Closed-form bounds for a 13-site piece of the square lattice in the Hubbard model

The sites, with one orbital each, lie on a square grid:

     1   2   3
 4   5   6   7   8
         9      10
        11  12  13

The 15 nearest-neighbour bonds are 1–2–3, 4–5–6–7–8, 11–12–13, 1–5, 2–6, 3–7, 6–9, 8–10, 9–11 and 10–13. The Hamiltonian is H = −t Σ hᵢⱼ + U Σ nᵢ↑nᵢ↓, where hᵢⱼ = Σσ (c†ᵢσ cⱼσ + h.c.) hops along a bond. Here t = 1 and U = 8, so energies are in units of t.

We bracket E₀, the lowest energy of this finite lattice model with 13 electrons, from the bond graph and its spectrum. Working figures are rounded, while bounds come from interval arithmetic.

Bounds are rounded outwards (lower ones down, upper ones up), and working figures to the nearest. Gaps and percentages come from the printed bounds, and a percentage after “at least” is rounded down.

The graph is bipartite, with the seven sites 1, 3, 4, 6, 8, 11 and 13 on one sublattice and six on the other, so by Lieb's theorem the ground state has spin 1/2. Its adjacency matrix A has one zero eigenvalue, and the others are ±x, where y = x² solves y⁶ − 15y⁵ + 78y⁴ − 180y³ + 187y² − 74y + 5 = 0. So x = 2.6580, 1.8161, 1.5329, 1.2071, 0.8637 and 0.2899. Dropping the repulsion gives E₀ ≥ −2Σx ≥ −16.736.

Langer and Mattis's bound splits H − 26 by spin, into two copies of Tσ + 2Σsᵢ(nᵢσ − ½), where Tσ is one spin's hopping and sᵢ = 2nᵢ,−σ − 1 = ±1 is conserved. With s the diagonal matrix of those signs, each is at least −½tr√(A² + 4 − 2(As + sA)). Changing sign on one sublattice reverses only the last term, so by concavity it can be dropped:
E₀ ≥ 26 − tr√(A² + 4) ≈ 26 − 2(3.3264 + 2.7015 + 2.5199 + 2.3360 + 2.1785 + 2.0209) − 2 = −6.1664, and the certified bound is E₀ ≥ −6.167.

Counting closed walks avoids the eigenvalues. From tr A² = 30, Jensen's inequality gives E₀ ≥ 26 − 13√(30/13 + 4) ≥ −6.650. The graph has 15 bonds, 23 two-bond paths, 36 three-bond paths, seven three-armed stars, two 4-cycles, eight tailed 4-cycles and one 6-cycle, so tr A⁴ = 2×15 + 4×23 + 8×2 = 138 and tr A⁶ = 2×15 + 12×23 + 6×36 + 12×7 + 48×2 + 12×8 + 12×1 = 810. The Gauss rule with these moments of y = x² has nodes at the roots of 149y² − 1065y + 876, 0.94837 and 6.19928, with weights 9.63464 and 3.36536. It can only overestimate √(y + 4), whose fourth derivative is negative, so E₀ ≥ −6.180, which recovers 97% of the 0.483 that Jensen lost.

For upper bounds, let the two spins fill the negative levels of −A with opposite staggered potentials ±Δ. At Δ = 3.7, with ω = √(x² + Δ²), each eigenvalue ±x contributes −x²/ω to the hopping energy and Δ/ω to the total staggered moment.

x | eigenvalues | ω | x²/ω | Δ/ω
2.6580 | 2 | 4.5558 | 1.5508 | 0.8122
1.8161 | 2 | 4.1217 | 0.8002 | 0.8977
1.5329 | 2 | 4.0050 | 0.5867 | 0.9238
1.2071 | 2 | 3.8919 | 0.3744 | 0.9507
0.8637 | 2 | 3.7995 | 0.1963 | 0.9738
0.2899 | 2 | 3.7113 | 0.0226 | 0.9970
0.0000 | 1 | 3.7000 | 0.0000 | 1.0000

The hopping energy is −7.0620, and the moment per site is m = 0.93157. Each site's double occupancy is (1 − mᵢ²)/4, and uneven moments only lower the total, so this spin-density wave's repulsion is at most 26(1 − m²) ≈ 3.4366, and E₀ ≤ −3.625. A self-consistent unrestricted determinant reaches −3.634, with |n↑ − n↓| = 0.97 (4), 0.94 (1, 3, 8, 9, 10, 11, 12, 13), 0.92 (2), 0.91 (5, 7) and 0.89 (6) on the sites in brackets.

A product of singlets puts the two-electron ground state on 2–3, 4–5, 6–9, 7–8, 10–13 and 11–12 (4 − √20 = −0.4721 each), and leaves one electron on site 1. The other nine bonds average to zero, so E₀ ≤ −2.832.

With the unrestricted determinant, −6.167 ≤ E₀ ≤ −3.634, a gap of 70% of that state's binding energy from separate sites. A matrix-product state of bond dimension 200 reaches −4.600, so at least 38% of that gap is on the upper side. Redoing the closed-form constructions at other U gives:

U | E₀ ≥ | ≤ spin-density wave | ≤ product of singlets | gap to the best of these
0.5 | −15.343 | −15.120 | −10.593 | 1.5%
1 | −14.142 | −13.525 | −9.369 | 4.6%
2 | −12.167 | −10.559 | −7.416 | 15%
4 | −9.347 | −6.661 | −4.970 | 40%
16 | −3.521 | −1.858 | −1.477 | 90%